Stability against breakup of d K⁺ π⁻ μ⁻

Four point charges move in continuous three-dimensional space, with H = Σ pᵢ²/2mᵢ + Σᵢ<ⱼ qᵢqⱼ/rᵢⱼ and ħ = 1. Particles 1 to 4 are d, K⁺, π⁻, μ⁻, with charges +1, +1, −1, −1 and masses 17.75, 4.672, 1.321, 1 in muon masses, so that energies are in muonic hartree. Only Coulomb forces act, and nothing decays. E is the bottom of the spectrum, at zero total momentum. Labels such as 13 name groups of particles. Is there a bound state, and by how much?

All bounds are rounded outwards (lower ones down, upper ones up), with T and the required −V rounded up. Percentages come from the printed numbers and, except the first trial function's, are rounded down.

By the HVZ theorem the continuum starts at the lowest breakup into two fragments. A trial energy proves binding only against lower bounds on those. A fragment with no attraction counts as 0, and a pair with attraction −g/r and ν = 1/mᵢ + 1/mⱼ has −g²/(2ν). Triples are bounded below by a verified local energy (Barta) or by their pairs. Upper bounds come from Gaussians or from their own breakups. Rounded outwards:
13 (d π⁻): g = 1, ν = 1/17.75 + 1/1.321, energy [−0.61475, −0.61474]
14 (d μ⁻): g = 1, ν = 1/17.75 + 1, energy [−0.47334, −0.47333]
23 (K⁺ π⁻): g = 1, ν = 1/4.672 + 1/1.321, energy [−0.51492, −0.51491]
24 (K⁺ μ⁻): g = 1, ν = 1/4.672 + 1, energy [−0.41185, −0.41184]
123 (d K⁺ π⁻): [−0.62997, −0.62733], at least 2.0% below its pair 13
124 (d K⁺ μ⁻): [−0.49307, −0.49080], at least 3.6% below its pair 14
134 (d π⁻ μ⁻): [−0.61582, −0.61474], not shown to be below its pair 13
234 (K⁺ π⁻ μ⁻): [−0.51646, −0.51491], not shown to be below its pair 23

The breakups are:
fragments | their charges | energy
13 + 24 | 0, 0 | [−1.02660, −1.02658]
14 + 23 | 0, 0 | [−0.98826, −0.98824]
123 + 4 | +1, −1 | [−0.62997, −0.62733]
134 + 2 | −1, +1 | [−0.61582, −0.61474]
234 + 1 | −1, +1 | [−0.51646, −0.51491]
124 + 3 | +1, −1 | [−0.49307, −0.49080]
12 + 34 | +2, −2 | 0
The lowest is 13 + 24.

A first trial function is exp(−Σ aᵢⱼrᵢⱼ²), with a₁₃ = 0.43, a₁₄ = 0.0017, a₂₃ = 0.0020, a₂₄ = 0.19 and the rest zero. Its kinetic energy is (3/2)Σaν ≈ (3/2)(0.43 × 0.8133 + 0.0017 × 1.056 + 0.0020 × 0.9710 + 0.19 × 1.214) ≈ 0.876. Each ⟨1/r⟩ is √(8/(πΩ)), where Ω is the pair's resistance in a network of conductances aᵢⱼ: Ω₁₂ = 272.1, Ω₁₃ = 2.321, Ω₁₄ = 272.5, Ω₂₃ = 271.9, Ω₂₄ = 5.238, Ω₃₄ = 272.3. The potential energy is 0.09674 − 1.047 − 0.09667 − 0.09678 − 0.6972 + 0.09670 ≈ −1.744. The total, about −0.868, is 15% short of −1.02660.

Sums of such Gaussians, with every aᵢⱼ locally optimized as a random search adds terms, under a growing cap on their widths, give in ball arithmetic the upper bounds U. Margins are relative, and rounded down.
Gaussians | U | margin below −1.02660 | seconds
1 | −0.868 | −15.5% | 0.07
3 | −0.992 | −3.38% | 0.2
8 | −1.020 | −0.643% | 0.6
20 | −1.06529 | 3.76% | 1.3
60 | −1.07462 | 4.67% | 3.0
200 | −1.07570 | 4.78% | 12

U first passes −1.02660 with 20 Gaussians. The system is bound, by at least 0.0491. A separate splitting of H into triples gives E ≥ −1.2772, so the binding energy is at most 0.251.

In the last trial state (⟨1/r⟩ is rounded so as to raise the energy, and ⟨r⟩ is uncertified):
pairs | qᵢqⱼ | ⟨1/r⟩ | ⟨r⟩ | ⟨r⟩ of the pair alone
12 | +1 | 0.53818 | 2.23 | –
13 | −1 | 0.99941 | 1.57 | 1.22
14 | −1 | 0.70938 | 2.15 | 1.58
23 | −1 | 0.74946 | 2.04 | 1.46
24 | −1 | 0.71581 | 2.07 | 1.82
34 | +1 | 0.48449 | 2.69 | –
Its potential energy is thus V ≤ −2.1513, and its kinetic energy is found to be T ≤ 0.80787/m₁ + 0.53494/m₂ + 0.68327/m₃ + 0.39847/m₄. For other masses the same state, best dilated, gives E ≤ −V²/(4T). That proves binding if it's below each breakup whose fragments don't have opposite charges, since a 1/r tail binds any that do. For example:
change | T | E ≤ | those breakups ≥ | verdict
m₁ × 0.8 | 1.0871 | −1.0643 | −1.0162 (13 + 24) | bound
m₁ × 1.25 | 1.0667 | −1.0846 | −1.0353 (13 + 24) | bound
m₂ × 0.8 | 1.1044 | −1.0476 | −1.0093 (13 + 24) | bound
m₂ × 1.25 | 1.0529 | −1.0988 | −1.0417 (13 + 24) | bound
m₃ × 0.8 | 1.2051 | −0.9601 | −0.9106 (13 + 24) | bound
m₃ × 1.25 | 0.97228 | −1.1900 | −1.1673 (13 + 24) | bound
m₄ × 0.8 | 1.1754 | −0.9843 | −0.9563 (13 + 24) | bound
m₄ × 1.25 | 0.99603 | −1.1616 | −1.1079 (13 + 24) | bound
At the original masses it's enough that −V ≥ 2.1019 > √(4 × 1.0758 × 1.02660). The repulsions add up to at most 1.023 and can only raise thresholds, so they could all be 4.8% stronger.

Suppose that only one level of the trial state's symmetry lay below ρ = −1.02660, which isn't proved. With the state's variance of 0.0491 and ρ − U ≥ 0.0491, Temple's inequality would give E ≥ −1.075707 − 0.0491/0.0491 ≥ −2.08, no better than −1.2772. A further calculation, which weights the residual by the inverse kinetic energy (Lehmann and Goerisch), would give −1.07921. Without the hypothesis, this shows only that some level lies between that value and ρ.